The transverse-field Ising model on a polyhedron of 14 triangles and 2 quadrilaterals, at Γ = 1

With Pauli matrices on 11 sites, H = C − Γ Σ Xᵢ and C = Σ J ZᵢZⱼ over 25 bonds:
J = 1 on the path 1–2–…–11, 1–5, 1–9, 2–4, 2–8, 2–9, 3–7, 3–8, 4–6, 4–7, 5–9, 5–11, 6–11, 7–11, 8–10, 9–11
Bound the lowest energy E₀.

Bounds are rounded outwards (lower ones down, upper ones up), and the values g(b) are rounded down before they are summed. Errors come from the printed bounds.

C is least, −11, in 16 configurations, such as {2,5,7,10} down, which frustrates 1–9, 3–4, 3–8, 4–6, 6–11, 8–9, 9–11. So −11 − 11×1 = −22 ≤ E₀ ≤ −11. Give each site half of its bonds' energy, of size at most ½Σ|J|. Xᵢ anticommutes with that, so E₀ ≥ −2×√(1² + 1.5²) − 2×√(1² + 2²) − 6×√(1² + 2.5²) − √(1² + 3²) ≥ −27.396. That ignores frustration. Sharing out only 0.2C, and bounding the rest by C's minimum, E₀ ≥ −0.8×11 − 2×√(1² + 0.3²) − 2×√(1² + 0.4²) − 6×√(1² + 0.5²) − √(1² + 0.6²) ≥ −20.917.

No off-diagonal element is positive, so E₀ ≥ min Hψ/ψ over configurations, for any ψ > 0 (Barta). Take ψ = r^(C/2) with r = 0.746. If flipping site i raises C by 2bᵢ, then Hψ/ψ = Σ g(bᵢ) with g(b) = −b/2 − 0.746ᵇ, which is at least −3.173 at b = 6, −2.732 at 5, −2.31 at 4, −1.916 at 3, −1.557 at 2, −1.246 at 1, −1 at 0, −0.841 at −1, −0.797 at −2, −0.909 at −3, −1.229 at −4, −1.829 at −5, −2.802 at −6. The worst configuration at each value of C:
C | configurations | down spins of the worst | Hψ/ψ
−11 | 16 | {2,5,7,10} | 3g(5) + g(3) + 4g(1) + 3g(0) ≥ −18.096
−9 | 44 | {2,5,7,9} | g(5) + 3g(3) + g(2) + 3g(1) + 2g(0) + g(−1) ≥ −16.616
−7 | 106 | {2,5,7,8} | g(5) + 2g(3) + g(2) + 3g(1) + 2g(0) + 2g(−1) ≥ −15.541
−5 | 260 | {2,5,7} | 3g(5) + 2g(1) + 2g(0) + 2g(−1) + g(−2) + g(−3) ≥ −16.076
−3 | 380 | {2,7,9} | g(5) + g(4) + g(3) + 2g(1) + g(0) + 3g(−1) + g(−2) + g(−3) ≥ −14.679
−1 | 340 | {1,4,8} | 2g(5) + g(3) + g(1) + g(0) + 3g(−1) + 2g(−2) + g(−5) ≥ −15.572
1 | 260 | {2,5,9} | 3g(3) + g(2) + 4g(−1) + 2g(−2) + g(−5) ≥ −14.092
3 | 220 | {1,3,6} | 2g(4) + g(3) + 4g(−1) + 3g(−3) + g(−4) ≥ −13.856
5 | 168 | {2,7} | 2g(5) + g(0) + 3g(−1) + g(−2) + 2g(−3) + g(−4) + g(−5) ≥ −14.66
7 | 116 | {2,9} | g(4) + g(3) + g(1) + 2g(−1) + g(−2) + 3g(−3) + g(−4) + g(−5) ≥ −13.736
9 | 76 | {1,4} | g(5) + g(3) + 2g(−1) + 2g(−2) + 2g(−3) + g(−4) + 2g(−5) ≥ −14.629
11 | 28 | {3,4} | g(3) + g(2) + 2g(−1) + g(−2) + 4g(−3) + g(−5) + g(−6) ≥ −14.219
13 | 12 | {9} | g(6) + 2g(−1) + 4g(−3) + 2g(−4) + 2g(−5) ≥ −14.607
15 | 12 | {4} | g(5) + 2g(−2) + 5g(−3) + 2g(−5) + g(−6) ≥ −15.331
17 | 4 | {3} | g(4) + 6g(−3) + g(−4) + 2g(−5) + g(−6) ≥ −15.453
19 | 4 | {1} | g(3) + 3g(−3) + 3g(−4) + 4g(−5) ≥ −15.646
25 | 2 | {} | 2g(−3) + 2g(−4) + 6g(−5) + g(−6) ≥ −18.052
So Barta's bound is E₀ ≥ −18.096.

The eigenvector certifies −15.86911 ≤ E₀ ≤ −15.86910. It has mean X ≈ 0.62, and weight ≈ 0.57 on the 16 minima of C. Optimized Barta and Rayleigh bounds, with sizes counted after symmetry, and errors from that upper end relative to the 4.8691 that it gains below −11:
  log ψ ∝ C (1 parameter): −18.091 (46%) and −15.267 (12%)
  a weight per bond (8 parameters): −17.372 (31%) and −15.587 (5.8%)
  + ZᵢZⱼ at distance 2 (19 parameters, 0.1 s): −16.251 (7.8%) and −15.813 (1.2%)
  + all ZᵢZⱼ (20 parameters): −16.202 (6.8%) and −15.822 (0.97%)
  + any function of each bᵢ (33 parameters, 0.2 s): −15.994 (2.6%) and −15.848 (0.43%)
Minimizing ⟨H⟩ subject only to ⟨O†O⟩ ≥ 0 needs no enumeration. It gives −16.649 (16%; 65 moments) with O spanned by 1 and single Paulis, −16.608 (15%; 179 moments) with bond ZZ too and −15.926 (1.2%; 1386 moments, 2 s) with all bond strings.

The two simple lower bounds at other fields, each retuned, with wC shared out among the sites and the rest bounded by C's minimum:
Γ | w | anticommutation ≥ | r | Barta ≥ | E₀ ≤
0.25 | 0.05 | −13.48 | 0.58 | −12.43 | −11.87
3 | 0.65 | −40.75 | 0.872 | −37.00 | −34.72
10 | 1 | −112.91 | 0.9538 | −111.52 | −110.58